Quantum Max Cut on a 3×5 grid

On 15 qubits, hᵢⱼ = (1 − SWAPᵢⱼ)/2 projects on a singlet. Bound the top eigenvalue λ of Σ hᵢⱼ over the 22 edges 1–2, 1–6, 2–3, 2–7, 3–4, 3–8, 4–5, 4–9, 5–10, 6–7, 6–11, 7–8, 7–12, 8–9, 8–13, 9–10, 9–14, 10–15, 11–12, 12–13, 13–14, 14–15.

Bounds are rounded outwards (lower ones down, upper ones up). Percentages come from the printed bounds, and the share of λ that the cut achieves is rounded down.

Any state's score bounds λ from below. A maximum cut, {1,3,5,7,9,11,13,15} | {2,4,6,8,10,12,14}, takes every edge, and scores 22/2 as a product state. Singlets on the matching 2–3, 4–5, 6–11, 7–12, 8–13, 9–14, 10–15 leave 1/4 on the other edges, and score 7 + 15/4 = 10.75.

From above, a star of d edges has Σh ≤ (d+1)/2, so the positive parts of 2⟨h⟩ − 1 form a fractional matching. Its dual, yᵢ + yⱼ ≥ 1 with y = 1 on {2,4,6,8,10,12,14} (0 elsewhere), gives λ ≤ (22 + 7)/2 = 14.5.

Squares of Hermitian operators are nonnegative, and expand by h² = h and {hᵢⱼ, hᵢₖ} = (hᵢⱼ + hᵢₖ − hⱼₖ)/2. Images are under the 4 symmetries generated by (1 5)(2 4)(6 10)(7 9)(11 15)(12 14) and (1 11)(2 12)(3 13)(4 14)(5 15).
  (2 − (h₁,₂ + h₂,₃ + h₂,₇))² = 4 − 2(h₁,₂ + h₂,₃ + h₂,₇) − 0.5(h₁,₃ + h₁,₇ + h₃,₇), weight 5, 4 images
  (2 − (h₁,₆ + h₆,₇ + h₆,₁₁))² = 4 − 2(h₁,₆ + h₆,₇ + h₆,₁₁) − 0.5(h₁,₇ + h₁,₁₁ + h₇,₁₁), weight 5, 2 images
  (5 − 2(h₃,₈ + h₇,₈ + h₈,₉ + h₈,₁₃))² = 25 − 10(h₃,₈ + h₇,₈ + h₈,₉ + h₈,₁₃) − 2(h₃,₇ + h₃,₉ + h₃,₁₃ + h₇,₉ + h₇,₁₃ + h₉,₁₃), weight 1
The weighted sum is ≥ 0, with constant 4×5×4 + 2×5×4 + 25 = 145. Dropping non-edges, each coefficient of −h should reach 10:
  1–2, 4–5, 11–12, 14–15: 5×2 = 10
  1–6, 5–10, 6–11, 10–15: 5×2 = 10
  2–3, 3–4, 12–13, 13–14: 5×2 = 10
  2–7, 4–9, 7–12, 9–14: 5×2 = 10
  3–8, 8–13: 10
  6–7, 9–10: 5×2 = 10
  7–8, 8–9: 10
So λ ≤ 145/10 = 14.5.

Diagonalization certifies 13.8876 ≤ λ ≤ 13.8877. Measured from the lower end, the stars are 4.4% off and these squares 4.4%. At level k of a hierarchy, a semidefinite program finds the best sum of squares of degree-k polynomials in Paulis or swaps:
  Pauli level 1 (34 moments): λ ≤ 22.0001, 58% off
  swap level 1 (1113 moments, 0.8 s): λ ≤ 14.0870, 1.4% off
  Pauli level 2 (1113 moments, 2 s): λ ≤ 13.9880, 0.72% off

Uncertified ⟨h⟩ at swap level 1 (in brackets, the top eigenstate), for one edge of each symmetry class: 0.71 (0.71) on 1–2, 0.68 (0.67) on 1–6, 0.63 (0.60) on 2–3, 0.60 (0.60) on 2–7, 0.62 (0.62) on 3–8, 0.60 (0.61) on 6–7, 0.58 (0.56) on 7–8.

By the printed squares alone, the cut achieves 11/14.5 ≥ 75.8% of λ.